Which orbitals need the T2′ condition

Example 1: methaneselenol, in 3-21G

Methaneselenol (CH₄Se, SMILES C[SeH]). Its nuclei are fixed at these points, in Å:
C 0.015 −1.537 0
Se −0.044 0.42 0
H3 0.522 −1.885 0.896
H4 −1.017 −1.878 0
H5 0.522 −1.885 −0.896
H6 1.391 0.597 0
We keep 14 electrons in 24 localized RHF/3-21G orbitals, and freeze 30 core electrons. Filled in Hartree–Fock: 1 = σ(C–Se), 2 = σ(C–H3), 3 = σ(C–H4), 4 = σ(C–H5), 5 = sp(Se), 6 = pz(Se), 7 = σ(Se–H6). Empty: 8 = σ*(C–Se), 9 = σ*(C–H3), 10 = σ*(C–H4), 11 = σ*(C–H5), 12 = σ*(Se–H6). Outer (empty, and beyond the valence shells): 13–16 = s, px, py, pz on C; 17–20 = s, px, py, pz on Se; 21 = s on H3; 22 = s on H4; 23 = s on H5; 24 = s on H6.

H is the Hamiltonian in these orbitals, defined by its integrals rounded to doubles, and E₀ is its lowest singlet energy, in this finite basis and not the continuum. Energies are in millihartree, measured from the Hartree–Fock energy, rounded to −2428.44195 hartree. Hartree–Fock means the solution that our iterations reach, which need not be the lowest. Bounds are proved, rounding errors included, and other numbers are only computed. The bounds are rounded outwards, and the windows between them come from the printed numbers, as do percentages. A solve can stop short of its optimum, usually by under 0.1 millihartree, so two solves of the same program can differ slightly.

A lower bound L comes from a semidefinite program that writes H − L as a sum of squares, plus terms that vanish at this electron number and spin. The P, Q and G conditions supply the squares O†O in which O is a sum of terms a_p a_q (P), of terms a†_p a†_q (Q), or of terms a†_p a_q and a constant (G). The T2′ condition supplies (C + u)†(C + u) + (C + v)(C + v)†, whose three-body parts cancel. Here C is a sum of cubic terms a†_p a_q a_r, and u and v are sums of single annihilators. We use the doublet part of T2′, in which C has spin ½ and is a sum of terms E_pq a_r, where E_pq = a†_p↑ a_q↑ + a†_p↓ a_q↓. The dual program minimizes the energy over one- and two-electron density matrices that give the vanishing terms a zero mean and no allowed square a negative one. No real state need have these relaxed density matrices. A square's mean is a quadratic form in its coefficients, so each condition says that this form's matrix has no negative eigenvalue. To write it, we normal-order the terms with respect to Hartree–Fock, and count distinct products of spin-orbital operators as orthonormal.

An upper bound comes from a trial state, for which we try two or more choices of orbitals and starting point, suggested by a rough solve with T2′, and keep the most promising. Apart from the bound, we compute the state's second-order perturbation correction, from a random sample of its terms if there are too many to sum.

A selected-CI trial state of about 1 million determinants in localized orbitals gives E₀ ≤ −171.7, and second-order perturbation theory would lower its energy by 0.52. P, Q and G give E₀ ≥ −220.9, so the window between the bounds is 49.2 wide.

The whole T2′ matrix has rows for 24³ = 13824 index triples pqr. It gives E₀ ≥ −173.3, a window of 1.6. To see which orbitals it needs, we now allow only the triples with all three indices in a set A, and let u and v range over all orbitals. Each round tries adding each group of orbitals to A, and also loosening the rule so that a triple needs one index fewer in A, and keeps the change that gains most per new triple. Where two tries are the same up to symmetry, we may solve just one. We stop once we have 94% of the whole matrix's gain or 70% of its triples, or when only one group is left. A group's change in occupation is the sum of |occupation − Hartree–Fock occupation| over its orbitals.
group | orbitals | change in occupation in the trial state | in the relaxed density matrices of P, Q and G
σ(C–Se) | 1, 8 | 0.082 | 0.105
σ(C–H3) | 2, 9 | 0.050 | 0.067
σ(C–H4) | 3, 10 | 0.050 | 0.067
σ(C–H5) | 4, 11 | 0.050 | 0.067
sp(Se) | 5 | 0.020 | 0.030
pz(Se) | 6 | 0.013 | 0.038
σ(Se–H6) | 7, 12 | 0.066 | 0.079
outer(C) | 13–16 | 0.015 | 0.022
outer(Se) | 17–20 | 0.022 | 0.035
outer(H3) | 21 | 0.003 | 0.004
outer(H4) | 22 | 0.003 | 0.004
outer(H5) | 23 | 0.003 | 0.004
outer(H6) | 24 | 0.002 | 0.003

Before trying a change, we find the lowest and the fifth-lowest eigenvalue of the enlarged T2′ matrix at the present relaxed density matrices, in thousandths. A negative eigenvalue is a violation, and any above −0.05 is shown as 0. We also find the excess pair energy: how much lower the relaxed density matrices put the mean of H's double excitations ij → ab, from occupied to empty orbitals, than the trial state does. It counts the excitations whose four indices would contain an allowed triple for the first time. We leave it out where it is negligible for every change, and altogether if the relaxed one-electron density matrix, with either none or all of the triples, is far from the trial state's.

We start with σ(C–Se) and σ(Se–H6), where the trial state changes the occupations most. That allows 4³ = 64 triples and gives E₀ ≥ −220.8, a window of 49.1.

Round 1, with A = {1, 7, 8, 12}.
change | new triples | lowest eigenvalue | fifth | excess pair energy
σ(C–H3) | 152 | −2.3 | −0.7 | 4.9
σ(C–H4) | 152 | −3.8 | −1.9 | 4.9
σ(C–H5) | 152 | −2.3 | −0.7 | 4.9
sp(Se) | 61 | −4.4 | −2.7 | 3.7
pz(Se) | 61 | −1.0 | 0 | 2.7
outer(C) | 448 | −1.1 | −0.4 | 2.6
outer(Se) | 448 | −2.6 | −1.7 | 4.5
outer(H3) | 61 | −0.1 | 0 | 0.1
outer(H4) | 61 | −0.1 | 0 | 0.1
outer(H5) | 61 | −0.1 | 0 | 0.1
outer(H6) | 61 | −0.4 | 0 | 0.4
looser rule | 960 | −5.8 | −4.5 | 10.1
Gains (here and below, from the unrounded bounds), largest first: looser rule 2.4, outer(Se) 0.70, sp(Se) 0.64, σ(C–H4) 0.22, σ(C–H3) 0.08, σ(C–H5) 0.08, outer(C) 0.08, pz(Se) 0.05, outer(H6) 0.04, outer(H3) 0.01, outer(H4) 0.01, outer(H5) 0.01.
We add sp(Se), which allows 5³ = 125 triples and gives E₀ ≥ −220.2, a window of 48.5.

Round 2, with A = {1, 5, 7, 8, 12}.
change | new triples | lowest eigenvalue | fifth | excess pair energy
σ(C–H3) | 218 | −3.6 | −2.1 | 5.1
σ(C–H4) | 218 | −5.1 | −2.9 | 4.9
σ(C–H5) | 218 | −3.6 | −2.1 | 5.1
pz(Se) | 91 | −1.7 | −0.7 | 3.7
outer(C) | 604 | −1.9 | −1.2 | 2.7
outer(Se) | 604 | −5.7 | −3.5 | 6.7
outer(H3) | 91 | −0.2 | −0.1 | 0.1
outer(H4) | 91 | −0.3 | −0.1 | 0.1
outer(H5) | 91 | −0.2 | −0.1 | 0.1
outer(H6) | 91 | −1.0 | −0.4 | 0.5
looser rule | 1425 | −6.2 | −4.7 | 11.3
Gains, largest first: looser rule 4.8, outer(Se) 3.2, σ(C–H4) 0.62, outer(C) 0.53, pz(Se) 0.39, σ(C–H3) 0.33, σ(C–H5) 0.33, outer(H6) 0.27, outer(H4) 0.04, outer(H3) 0.02, outer(H5) 0.02.
We add outer(Se), which allows 9³ = 729 triples and gives E₀ ≥ −216.9, a window of 45.2.

Round 3, with A = {1, 5, 7, 8, 12, 17–20}.
change | new triples | lowest eigenvalue | fifth | excess pair energy
σ(C–H3) | 602 | −4.5 | −2.8 | 5.4
σ(C–H4) | 602 | −6.5 | −4.0 | 5.1
σ(C–H5) | 602 | −4.5 | −2.8 | 5.4
pz(Se) | 271 | −3.0 | −1.9 | 3.6
outer(C) | 1468 | −3.6 | −2.1 | 3.0
outer(H3) | 271 | −0.3 | −0.1 | 0.2
outer(H4) | 271 | −0.4 | −0.2 | 0.1
outer(H5) | 271 | −0.3 | −0.1 | 0.2
outer(H6) | 271 | −1.4 | −0.7 | 0.4
looser rule | 3645 | −8.4 | −5.9 | 7.6
Gains, largest first: looser rule 8.3, pz(Se) 2.6, outer(C) 2.2, σ(C–H4) 1.5, outer(H6) 0.96, σ(C–H3) 0.87, σ(C–H5) 0.87, outer(H4) 0.13, outer(H3) 0.10, outer(H5) 0.10.
We add pz(Se), which allows 10³ = 1000 triples and gives E₀ ≥ −214.4, a window of 42.7.

Round 4, with A = {1, 5–8, 12, 17–20}.
change | new triples | lowest eigenvalue | fifth | excess pair energy
σ(C–H3) | 728 | −6.6 | −4.0 | 5.3
σ(C–H4) | 728 | −7.5 | −4.4 | 5.2
σ(C–H5) | 728 | −6.6 | −4.0 | 5.3
outer(C) | 1744 | −4.3 | −2.1 | 2.3
outer(H3) | 331 | −0.4 | −0.2 | 0.1
outer(H4) | 331 | −0.4 | −0.2 | 0.1
outer(H5) | 331 | −0.4 | −0.2 | 0.1
outer(H6) | 331 | −1.5 | −0.6 | 0.4
looser rule | 4200 | −8.7 | −7.1 | 5.2
Gains, largest first: looser rule 9.1, outer(C) 3.0, σ(C–H4) 2.0, σ(C–H3) 1.7, σ(C–H5) 1.7, outer(H6) 1.1, outer(H4) 0.17, outer(H3) 0.16, outer(H5) 0.16.
We add outer(H6), which allows 11³ = 1331 triples and gives E₀ ≥ −213.3, a window of 41.6.

Round 5, with A = {1, 5–8, 12, 17–20, 24}.
change | new triples | lowest eigenvalue | fifth | excess pair energy
σ(C–H3) | 866 | −6.7 | −4.1 | 5.3
σ(C–H4) | 866 | −7.7 | −4.6 | 5.2
σ(C–H5) | 866 | −6.7 | −4.1 | 5.3
outer(C) | 2044 | −4.3 | −2.4 | 2.3
outer(H3) | 397 | −0.4 | −0.2 | 0.1
outer(H4) | 397 | −0.5 | −0.2 | 0.1
outer(H5) | 397 | −0.4 | −0.2 | 0.1
looser rule | 4719 | −8.4 | −6.9 | 4.9
Gains, largest first: looser rule 8.5, outer(C) 3.4, σ(C–H4) 2.2, σ(C–H3) 1.8, σ(C–H5) 1.8, outer(H4) 0.20, outer(H3) 0.18, outer(H5) 0.18.
We add σ(C–H4), which allows 13³ = 2197 triples and gives E₀ ≥ −211.1, a window of 39.4.

Round 6, with A = {1, 3, 5–8, 10, 12, 17–20, 24}.
change | new triples | lowest eigenvalue | fifth | excess pair energy
σ(C–H3) | 1178 | −9.7 | −5.5 | 11.4
σ(C–H5) | 1178 | −9.7 | −5.5 | 11.4
outer(C) | 2716 | −4.3 | −2.7 | 4.3
outer(H3) | 547 | −0.6 | −0.3 | 0.2
outer(H4) | 547 | −1.2 | −0.4 | 0.7
outer(H5) | 547 | −0.6 | −0.3 | 0.2
looser rule | 5577 | −13.0 | −9.4 | 11.7
Gains, largest first: looser rule 14.2, outer(C) 4.9, σ(C–H3) 4.1, σ(C–H5) 4.1, outer(H4) 0.54, outer(H3) 0.26, outer(H5) 0.26.
We add σ(C–H3), which allows 15³ = 3375 triples and gives E₀ ≥ −206.9, a window of 35.2.

Round 7, with A = {1–3, 5–10, 12, 17–20, 24}.
change | new triples | lowest eigenvalue | fifth | excess pair energy
σ(C–H5) | 1538 | −13.8 | −10.1 | 7.2
outer(C) | 3484 | −4.2 | −3.3 | 6.0
outer(H3) | 721 | −1.5 | −0.6 | 0.8
outer(H4) | 721 | −1.5 | −0.7 | 0.8
outer(H5) | 721 | −1.1 | −0.6 | 0.2
looser rule | 6075 | −13.1 | −9.4 | 8.5
Gains, largest first: looser rule 20.2, σ(C–H5) 11.9, outer(C) 8.6, outer(H3) 1.0, outer(H4) 1.0, outer(H5) 0.54.
We add σ(C–H5), which allows 17³ = 4913 triples and gives E₀ ≥ −195.1, a window of 23.4.

Round 8, with A = {1–12, 17–20, 24}.
change | new triples | lowest eigenvalue | fifth | excess pair energy
outer(C) | 4348 | −4.7 | −3.9 | 6.4
outer(H3) | 919 | −1.5 | −0.7 | 0.8
outer(H4) | 919 | −1.5 | −0.7 | 0.7
outer(H5) | 919 | −1.5 | −0.7 | 0.8
looser rule | 6069 | −5.3 | −4.0 | 7.9
Gains, largest first: looser rule 19.1, outer(C) 14.1, outer(H3) 1.6, outer(H5) 1.6, outer(H4) 1.5.
We add outer(C), which allows 21³ = 9261 triples and gives E₀ ≥ −180.9, a window of 9.2.

Round 9, with A = {1–20, 24}.
change | new triples | lowest eigenvalue | fifth | excess pair energy
outer(H3) | 1387 | −1.9 | −0.7 | 0.6
outer(H4) | 1387 | −1.9 | −0.7 | 0.6
outer(H5) | 1387 | −1.9 | −0.7 | 0.6
looser rule | 3969 | −1.8 | −1.6 | 1.7
Gains, largest first: looser rule 6.7, outer(H3) 2.7, outer(H5) 2.7, outer(H4) 2.6.
We add outer(H3), which allows 22³ = 10648 triples and gives E₀ ≥ −178.3, a window of 6.6.

So 77% of the triples gain 42.6 of the possible 47.6, or 89%.

Example 2: hydrogen selenide with its Se–H3 bond stretched to 2.20 Å, in 6-31G

The definitions and methods carry over from above, with every symbol now referring to this example.

Hydrogen selenide (H₂Se, SMILES [SeH2]), with its Se–H3 bond stretched from 1.44 to 2.20 Å. Its nuclei are fixed at these points, in Å:
Se −0.049 −0.053 0
H2 1.361 −0.328 0
H3 0.321 2.116 0
We keep 8 electrons in 17 localized RHF/6-31G orbitals, and freeze 28 core electrons. Filled in Hartree–Fock: 1 = s(Se), 2 = pz(Se), 3 = σ(Se–H2), 4 = σ(Se–H3). Empty: 5 = σ*(Se–H2), 6 = σ*(Se–H3). Outer (empty, and beyond the valence shells): 7–15 = s, px, py, pz, dxy, dyz, dz², dxz, dx²−y² on Se; 16 = s on H2; 17 = s on H3.

Energies are in millihartree, measured from the Hartree–Fock energy, rounded to −2400.53604 hartree.

A selected-CI trial state of about 100,000 determinants in natural orbitals gives E₀ ≤ −100.25, and second-order perturbation theory would lower its energy by 0.01. P, Q and G give E₀ ≥ −112.29, so the window between the bounds is 12.04 wide.

The whole T2′ matrix has rows for 17³ = 4913 index triples pqr. It gives E₀ ≥ −100.56, a window of 0.31. To see which orbitals it needs, we now allow only the triples with at least two indices in a set A, and let u and v range over all orbitals. Each round tries adding each group of orbitals to A, and keeps the change that gains most.
group | orbitals | change in occupation in the trial state | in the relaxed density matrices of P, Q and G
s(Se) | 1 | 0.024 | 0.030
pz(Se) | 2 | 0.015 | 0.030
σ(Se–H2) | 3, 5 | 0.068 | 0.075
σ(Se–H3) | 4, 6 | 0.376 | 0.390
outer s(Se) | 7 | 0.007 | 0.011
outer p(Se) | 8–10 | 0.021 | 0.031
outer d(Se) | 11–15 | 0.001 | 0.002
outer(H2) | 16 | 0.002 | 0.003
outer(H3) | 17 | 0.002 | 0.002

Round 1, with A empty.
change | new triples | lowest eigenvalue | fifth | excess pair energy
s(Se) | 49 | 0 | 0 | 3.0
pz(Se) | 49 | 0 | 0 | 1.2
σ(Se–H2) | 188 | −5.1 | −2.2 | 3.7
σ(Se–H3) | 188 | −4.0 | −1.3 | 2.9
outer s(Se) | 49 | 0 | 0 | 0.5
outer p(Se) | 405 | 0 | 0 | 1.3
outer d(Se) | 1025 | 0 | 0 | 1.2
outer(H2) | 49 | 0 | 0 | 0.2
outer(H3) | 49 | 0 | 0 | 0.1
Gains (here and below, from the unrounded bounds), largest first: σ(Se–H2) 0.65, σ(Se–H3) 0.26, s(Se) 0.00, pz(Se) 0.00, outer s(Se) 0.00, outer p(Se) 0.00, outer d(Se) 0.00, outer(H2) 0.00, outer(H3) 0.00.
We add σ(Se–H2), which allows 2³ + 3·2²·15 = 188 triples and gives E₀ ≥ −111.64, a window of 11.39.

Round 2, with A = {3, 5}.
change | new triples | lowest eigenvalue | fifth | excess pair energy
s(Se) | 217 | −2.5 | −1.6 | 3.4
pz(Se) | 217 | −1.5 | −1.0 | 1.7
σ(Se–H3) | 500 | −4.9 | −3.6 | 3.0
outer s(Se) | 217 | −1.0 | −0.6 | 0.7
outer p(Se) | 837 | −2.7 | −1.7 | 2.4
outer d(Se) | 1625 | −0.3 | −0.2 | 1.0
outer(H2) | 217 | −0.7 | −0.5 | 0.1
outer(H3) | 217 | −0.3 | −0.1 | 0.1
Gains, largest first: σ(Se–H3) 1.6, outer p(Se) 1.5, s(Se) 0.93, pz(Se) 0.41, outer s(Se) 0.32, outer d(Se) 0.32, outer(H2) 0.30, outer(H3) 0.06.
We add σ(Se–H3), which allows 4³ + 3·4²·13 = 688 triples and gives E₀ ≥ −110.07, a window of 9.82.

Round 3, with A = {3–6}.
change | new triples | lowest eigenvalue | fifth | excess pair energy
s(Se) | 337 | −2.4 | −1.8 | 2.9
pz(Se) | 337 | −3.1 | −1.6 | 1.8
outer s(Se) | 337 | −1.7 | −0.8 | 0.9
outer p(Se) | 1125 | −4.8 | −2.2 | 2.5
outer d(Se) | 1985 | −0.5 | −0.3 | 1.0
outer(H2) | 337 | −0.9 | −0.5 | 0.1
outer(H3) | 337 | −0.3 | −0.2 | 0.1
Gains, largest first: outer p(Se) 4.1, s(Se) 2.2, pz(Se) 2.0, outer s(Se) 0.94, outer d(Se) 0.90, outer(H2) 0.61, outer(H3) 0.16.
We add outer p(Se), which allows 7³ + 3·7²·10 = 1813 triples and gives E₀ ≥ −106.00, a window of 5.75.

Round 4, with A = {3–6, 8–10}.
change | new triples | lowest eigenvalue | fifth | excess pair energy
s(Se) | 427 | −2.1 | −1.1 | 1.7
pz(Se) | 427 | −2.2 | −0.8 | 1.3
outer s(Se) | 427 | −1.5 | −0.8 | 0.8
outer d(Se) | 2075 | −0.5 | −0.2 | 1.6
outer(H2) | 427 | −0.8 | −0.3 | 0.1
outer(H3) | 427 | −0.3 | −0.1 | 0.1
Gains, largest first: s(Se) 2.4, pz(Se) 2.1, outer s(Se) 1.4, outer d(Se) 1.4, outer(H2) 0.56, outer(H3) 0.23.
We add s(Se), which allows 8³ + 3·8²·9 = 2240 triples and gives E₀ ≥ −103.64, a window of 3.39.

Round 5, with A = {1, 3–6, 8–10}.
change | new triples | lowest eigenvalue | fifth | excess pair energy
pz(Se) | 433 | −1.1 | −0.5 | 0.9
outer s(Se) | 433 | −0.7 | −0.4 | 0.3
outer d(Se) | 1985 | −0.3 | −0.1 | 0.7
outer(H2) | 433 | −0.6 | −0.2 | 0.0
outer(H3) | 433 | −0.2 | −0.1 | 0.0
Gains, largest first: pz(Se) 2.5, outer d(Se) 1.3, outer s(Se) 0.80, outer(H2) 0.40, outer(H3) 0.15.
We add pz(Se), which allows 9³ + 3·9²·8 = 2673 triples and gives E₀ ≥ −101.16, a window of 0.91.

So 54% of the triples gain 11.13 of the possible 11.73, or 95%.

Example 3: hydrogen selenide with its Se–H2 and Se–H3 bonds stretched to 1.65 Å, in 6-31G

The definitions and methods carry over from above, with every symbol now referring to this example.

Hydrogen selenide (H₂Se, SMILES [SeH2]), with its Se–H2 and Se–H3 bonds stretched from 1.44 to 1.65 Å. Its nuclei are fixed at these points, in Å:
Se 0 0 −0.064
H2 0 −1.18 1.089
H3 0 1.18 1.089
We keep 8 electrons in 17 localized RHF/6-31G orbitals, and freeze 28 core electrons. Filled in Hartree–Fock: 1 = s(Se), 2 = px(Se), 3 = σ(Se–H2), 4 = σ(Se–H3). Empty: 5 = σ*(Se–H2), 6 = σ*(Se–H3). Outer (empty, and beyond the valence shells): 7–15 = s, px, py, pz, dxy, dyz, dz², dxz, dx²−y² on Se; 16 = s on H2; 17 = s on H3.

Energies are in millihartree, measured from the Hartree–Fock energy, rounded to −2400.59977 hartree.

A selected-CI trial state of about 200,000 determinants in natural orbitals gives E₀ ≤ −83.79, and second-order perturbation theory would lower its energy by less than 0.01. P, Q and G give E₀ ≥ −95.37, so the window between the bounds is 11.58 wide.

The whole T2′ matrix has rows for 17³ = 4913 index triples pqr. It gives E₀ ≥ −84.06, a window of 0.27. To see which orbitals it needs, we now allow only the triples with all three indices in a set A, and let u and v range over all orbitals. Each round tries adding each group of orbitals to A, and keeps the change that gains most. Where two tries are the same up to symmetry, we may solve just one.
group | orbitals | change in occupation in the trial state | in the relaxed density matrices of P, Q and G
s(Se) | 1 | 0.022 | 0.028
px(Se) | 2 | 0.015 | 0.027
σ(Se–H2) | 3, 5 | 0.111 | 0.119
σ(Se–H3) | 4, 6 | 0.111 | 0.119
outer s(Se) | 7 | 0.007 | 0.010
outer p(Se) | 8–10 | 0.020 | 0.030
outer d(Se) | 11–15 | 0.001 | 0.002
outer(H2) | 16 | 0.002 | 0.002
outer(H3) | 17 | 0.002 | 0.002

We start with σ(Se–H2) and σ(Se–H3), where the trial state changes the occupations most. That allows 4³ = 64 triples and gives E₀ ≥ −95.18, a window of 11.39.

Round 1, with A = {3–6}.
change | new triples | lowest eigenvalue | fifth | excess pair energy
s(Se) | 61 | −4.9 | −3.5 | 2.7
px(Se) | 61 | −1.8 | −0.3 | 1.1
outer s(Se) | 61 | −1.0 | −0.5 | 0.0
outer p(Se) | 279 | −2.4 | −1.2 | 2.7
outer d(Se) | 665 | −0.2 | 0 | 0.5
outer(H2) | 61 | −0.4 | −0.1 | 0.2
outer(H3) | 61 | −0.4 | −0.1 | 0.2
Gains (here and below, from the unrounded bounds), largest first: s(Se) 0.83, outer p(Se) 0.35, px(Se) 0.09, outer s(Se) 0.06, outer(H2) 0.03, outer(H3) 0.03, outer d(Se) 0.02.
We add s(Se), which allows 5³ = 125 triples and gives E₀ ≥ −94.34, a window of 10.55.

Round 2, with A = {1, 3–6}.
change | new triples | lowest eigenvalue | fifth | excess pair energy
px(Se) | 91 | −1.9 | −0.7 | 1.6
outer s(Se) | 91 | −1.8 | −1.3 | 1.1
outer p(Se) | 387 | −3.4 | −2.7 | 3.6
outer d(Se) | 875 | −0.2 | −0.1 | 1.0
outer(H2) | 91 | −0.8 | −0.4 | 0.3
outer(H3) | 91 | −0.8 | −0.4 | 0.3
Gains, largest first: outer p(Se) 1.7, outer s(Se) 0.74, px(Se) 0.51, outer(H2) 0.25, outer(H3) 0.25, outer d(Se) 0.19.
We add outer p(Se), which allows 8³ = 512 triples and gives E₀ ≥ −92.67, a window of 8.88.

Round 3, with A = {1, 3–6, 8–10}.
change | new triples | lowest eigenvalue | fifth | excess pair energy
px(Se) | 217 | −2.5 | −1.9 | 1.2
outer s(Se) | 217 | −2.3 | −1.8 | 0.4
outer d(Se) | 1685 | −0.6 | −0.3 | 1.4
outer(H2) | 217 | −0.9 | −0.5 | 0.3
outer(H3) | 217 | −0.9 | −0.5 | 0.3
Gains, largest first: outer s(Se) 1.5, px(Se) 1.5, outer d(Se) 0.94, outer(H2) 0.52, outer(H3) 0.52.
We add outer s(Se), which allows 9³ = 729 triples and gives E₀ ≥ −91.16, a window of 7.37.

Round 4, with A = {1, 3–10}.
change | new triples | lowest eigenvalue | fifth | excess pair energy
px(Se) | 271 | −2.9 | −2.0 | 1.3
outer d(Se) | 2015 | −0.8 | −0.3 | 1.6
outer(H2) | 271 | −1.0 | −0.6 | 0.3
outer(H3) | 271 | −1.0 | −0.6 | 0.3
Gains, largest first: px(Se) 2.1, outer d(Se) 1.4, outer(H2) 0.78, outer(H3) 0.78.
We add px(Se), which allows 10³ = 1000 triples and gives E₀ ≥ −89.02, a window of 5.23.

Round 5, with A = {1–10}.
change | new triples | lowest eigenvalue | fifth | excess pair energy
outer d(Se) | 2375 | −1.0 | −0.3 | 1.4
outer(H2) | 331 | −1.0 | −0.4 | 0.2
outer(H3) | 331 | −1.0 | −0.4 | 0.2
Gains, largest first: outer d(Se) 2.9, outer(H2) 0.88, outer(H3) 0.88.
We add outer d(Se), which allows 15³ = 3375 triples and gives E₀ ≥ −86.17, a window of 2.38.

Round 6, with A = {1–15}.
change | new triples | lowest eigenvalue | fifth | excess pair energy
outer(H2) | 721 | −1.0 | −0.5 | 0.2
outer(H3) | 721 | −1.0 | −0.5 | 0.2
Gains, largest first: outer(H2) 1.2, outer(H3) 1.2.
We add outer(H2), which allows 16³ = 4096 triples and gives E₀ ≥ −84.95, a window of 1.16.

So 83% of the triples gain 10.42 of the possible 11.31, or 92%.